Sums of squares for the Ising chain with a Dzyaloshinskii–Moriya term

Each site n ∈ ℤ has a spin ½, with Pauli matrices Xₙ, Yₙ, Zₙ, and

H = Σₙ [−XₙXₙ₊₁ + 0.25 ZₙXₙ₊₁ − 0.25 XₙZₙ₊₁ − 0.75 Zₙ].

Bound the ground-state energy per site, e, by writing H as a constant plus squares.

Bounds are rounded outwards (lower ones down, upper ones up), but values after ≈ are rounded to the nearest. Gaps come from the printed numbers.

Term by term, e ≥ −2.25. Anticommuting terms do better, with a term shared among its translates where that helps: (−X₁X₂ + 0.25Z₁X₂ − 0.75Z₂)² = 1.625 and (−0.125X₁Z₂ − 0.125X₂Z₃)² = 0.03125, so e ≥ −√1.625 − √0.03125 ≥ −1.452.

A square A†A has a nonnegative mean, and a Pauli string's lies in [−1, 1]. Write ≃ for equality once summed over translates.
A = 5 − 3Z₂ − 2X₁X₂ − X₁Z₂ − 2X₂X₃ + Z₂X₃ has A†A = 44 + 6X₁ − 30Z₂ − 6X₃ − 20X₁X₂ − 10X₁Z₂ − 20X₂X₃ + 10Z₂X₃ + 6X₁X₃ ≃ 44 − 30Z₁ − 40X₁X₂ − 10X₁Z₂ + 10Z₁X₂ + 6X₁X₃.
The summand of H is then ≃ 0.025 A†A − 1.1 − 0.15 X₁X₃, so e ≥ −1.1 − 0.15 = −1.25.

A better choice:
B = 2 + 12X₁ + 7iY₁ − 10X₂ − 3X₁X₂ − 3Z₂X₃ has B†B = 315 + 108X₁ − 168Z₁ − 112X₂ − 252X₁X₂ + 42Z₁X₂ − 12Z₂X₃ − 72X₁Z₂X₃ ≃ 315 − 4X₁ − 168Z₁ − 252X₁X₂ + 30Z₁X₂ − 72X₁Z₂X₃.
C = 7 + 4X₁ − 9X₂ − 12iY₂ − 4Z₂ − 5X₁X₂ + 9Z₂X₃ has C†C = 412 + 146X₁ − 70X₂ − 272Z₂ − 72X₃ − 142X₁X₂ − 152X₁Z₂ − 216X₂X₃ + 126Z₂X₃ + 72X₁Z₂X₃ ≃ 412 + 4X₁ − 272Z₁ − 358X₁X₂ − 152X₁Z₂ + 126Z₁X₂ + 72X₁Z₂X₃.
The summand of H is then ≃ (1/610) B†B + (1/610) C†C − 727/610 − (7/244) Z₁ − (1/1220) X₁Z₂ − (7/1220) Z₁X₂, so e ≥ −727/610 − 7/244 − 1/1220 − 7/1220 = −1497/1220 ≈ −1.2270.

A better choice:
D = 2Y₁ − 4iX₂ + 4Y₂ + 8Y₃ − iZ₂X₃ + 7iZ₃X₄ has D†D = 150 − 32Z₂ + 16Y₁Y₂ + 8X₂X₃ + 64Y₂Y₃ − 16Z₂Z₃ − 112X₃X₄ + 32Y₁Y₃ − 56X₂Z₃X₄ ≃ 150 − 32Z₁ − 104X₁X₂ + 80Y₁Y₂ − 16Z₁Z₂ + 32Y₁Y₃ − 56X₁Z₂X₃.
E = 2 + 5X₁ − iY₁ − 10X₂ − 12iY₂ − Z₂ + iY₃ − X₁X₂ + 9Z₂X₃ has E†E = 358 + 40X₁ + 10Z₁ − 26X₂ − 244Z₂ − 18X₃ − 104X₁X₂ − 34X₁Z₂ + 24Y₁Y₂ − 2Z₁X₂ − 216X₂X₃ − 24Y₂Y₃ + 36Z₂X₃ − 18Z₂Z₃ − 2Y₁Y₃ + 90X₁Z₂X₃ ≃ 358 − 4X₁ − 234Z₁ − 320X₁X₂ − 34X₁Z₂ + 34Z₁X₂ − 18Z₁Z₂ − 2Y₁Y₃ + 90X₁Z₂X₃.
F = 6 + 10X₁ + 4iY₁ − 2Z₁ − 10X₂ − 4iY₂ − 2Z₂ − iY₃ − 5X₁X₂ has F†F = 302 + 204X₁ − 104Z₁ − 204X₂ − 104Z₂ − 260X₁X₂ − 80X₁Z₂ − 32Y₁Y₂ + 80Z₁X₂ + 8Z₁Z₂ + 8Y₂Y₃ − 8Y₁Y₃ ≃ 302 − 208Z₁ − 260X₁X₂ − 80X₁Z₂ − 24Y₁Y₂ + 80Z₁X₂ + 8Z₁Z₂ − 8Y₁Y₃.
The summand of H is then ≃ 0.0008 D†D + 0.0005 E†E + 0.00291 F†F − 1.17782 + 0.002 X₁ − 0.00212 Z₁ − 0.0002 X₁X₂ − 0.0002 X₁Z₂ + 0.00584 Y₁Y₂ + 0.0002 Z₁X₂ − 0.00148 Z₁Z₂ − 0.00132 Y₁Y₃ − 0.0002 X₁Z₂X₃, so e ≥ −1.19138, after subtracting the sizes of the leftover strings.

Matrix-product states of bond dimension χ give e ≤ −1.1464 (χ = 2 to 32). From its unrounded means, the best has ⟨D†D⟩ = 23, ⟨E†E⟩ = 18.4 and ⟨F†F⟩ = 2.57. With their weights these contribute 0.0184 + 0.0092 + 0.0075 = 0.0351 to its excess of about 0.0450 over −1.19138, and the leftover strings the rest. The best product state found has −1.14063, which puts the correlation energy at about 0.00577. Gaps to −1.1464 below are fractions of that.

A semidefinite program finds the best squares built from all strings, of limited length, in a window of sites, with leftover terms of H bounded by their size:

most factors | most sites spanned | window | strings | e ≥ | gap | time
1 | 1 | 4 | 13 | −1.278 | 23× | 0.02 s
1 | 1 | 12 | 37 | −1.269 | 21× | 0.04 s
2 | 2 | 4 | 40 | −1.165 | 322% | 0.03 s
2 | 2 | 10 | 112 | −1.1515 | 88% | 0.4 s
2 | 3 | 6 | 100 | −1.1520 | 97% | 0.3 s
3 | 3 | 4 | 112 | −1.165 | 322% | 0.1 s
3 | 3 | 6 | 208 | −1.1517 | 92% | 2 s
2 | 3 | 10 | 184 | −1.1488 | 42% | 3 s

So −1.1488 ≤ e ≤ −1.1464. The lower bound comes from the row (2, 3, 10), by a separate certificate that is not printed. The row (2, 2, 10) falls from −1.1515 to −1.1533 when the squares may not use Xₙ anywhere, −1.1528 without XₙXₙ₊₁, −1.1524 without Zₙ, −1.1524 without YₙXₙ₊₁, −1.1524 without XₙYₙ₊₁, −1.1524 without the identity, −1.1523 without Yₙ and −1.1520 without XₙZₙ₊₁. Other strings, which it uses no more than these, were not tested.

uncertified mean | best row's optimum | trial state
XₙXₙ₊₁ | 0.831 | 0.839
ZₙXₙ₊₁ | −0.001 | −0.338
XₙZₙ₊₁ | 0.001 | −0.338
Zₙ | 0.424 | 0.409
Xₙ | 0.000 | −0.902
YₙYₙ₊₁ | −0.108 | −0.084
ZₙZₙ₊₁ | 0.269 | 0.238
YₙYₙ₊₂ | −0.021 | −0.007
XₙZₙ₊₁Xₙ₊₂ | 0.282 | 0.283